Relaxation rate of a birth–death process with self-repressed production

A count n = 0, 1, 2, … rises by one at rate b(n) = 16n/(n + 5) + 40/(n + 6) (saturating self-activation + self-repressed production) and falls by one at rate d(n) = 6n (decay). Bound the generator's gap Δ, with no cut-off on n.

Bounds are rounded outwards (lower ones down, upper ones up), and the constant B in Hardy's inequality is rounded up. Percentages come from the printed bounds.

For any observable f, the differences f(n+1) − f(n) decay under a tridiagonal matrix whose row n is −d(n), a(n) = b(n) + d(n+1), −b(n+1). Constants drop out, so its lowest level is Δ. A positive trial vector with successive ratios v(n) gives Chen's Barta-type bound Δ ≥ inf κ(n), κ = a(n) − d(n)/v(n−1) − b(n+1)v(n).
With v = 1, κ = (6n³ + 108n² + 602n + 900)/[(n + 6)(n + 5)(n + 7)], and runs 30/7, 101/21, 323/63, 16/3, 542/99, 184/33, …. Its least value is at n = 0, so Δ ≥ 30/7.

From π(n+1)/π(n) = b(n)/d(n+1), the equilibrium π runs 0.280, 0.311, 0.217, 0.115, 0.050, 0.019, 0.0060, …, with median 1. Hardy's inequality gives Δ ≥ 1/(4B), where B is the largest product of a tail's probability and the resistance Σ1/(πb) between it and the median. From the unrounded π, the largest on each side are 1/b(0) = 3/20 for n = 0 and 0.193 × 0.865 for n ≥ 3. So Δ ≥ 1/(4 × 0.167) ≥ 1.49.

To force κ ≥ x, take p(n) = b(n+1)v(n) from the pivots p(n) = a(n) − x − b(n)d(n)/p(n−1):
n | b | d | a | p at x = 4.8, rounded down | at 5, up
0 | 20/3 | 0 | 38/3 | 7.86 | 7.67
1 | 176/21 | 6 | 428/21 | 9.18 | 8.83
2 | 67/7 | 12 | 193/7 | 10.2 | 9.57
3 | 94/9 | 18 | 310/9 | 11.2 | 9.8
4 | 100/9 | 24 | 370/9 | – | 8.91
5 | 128/11 | 30 | 524/11 | – | 3.46
6 | 398/33 | 36 | 1784/33 | – | −76.4
As p(3) ≥ b(4), continue with v = 1. Then κ(4 + j) − 4.8 ≥ (6j³ + 180j² + 1594j + 3340)/[5(j + 10)(j + 9)(j + 11)] ≥ 0, so Δ ≥ 4.8. The pivot −76.4 shows that a finite block has a level at or below 5, so Δ ≤ 5.

The same two tests, with x optimized:
pivots kept | tail v | Δ ≥ | Δ ≤ | width over the best upper bound | seconds
2 | 1 | 4.58 | 8.46 | 79% | 0.2
3 | 1 | 4.74 | 6.61 | 38% | 0.2
5 | 1 | 4.868 | 5.24 | 7.6% | 0.2
7 | 1 | 4.8869 | 4.936 | 1.0% | 0.2
9 | 1 | 4.88876 | 4.8927 | 0.081% | 0.2
10 | 1 | 4.88885 | 4.88980 | 0.019% | 0.1
12 | 1 | 4.88887 | 4.88892 | 0.0010% | 0.2

So 4.88887 ≤ Δ ≤ 4.88892, a width of 0.0010% of the upper bound. Hardy reaches 30% of that bound, and v = 1 reaches 88%. The test function n has ⟨b⟩/Var n ≈ 8.63/1.76, about 1.00 times that bound (uncertified).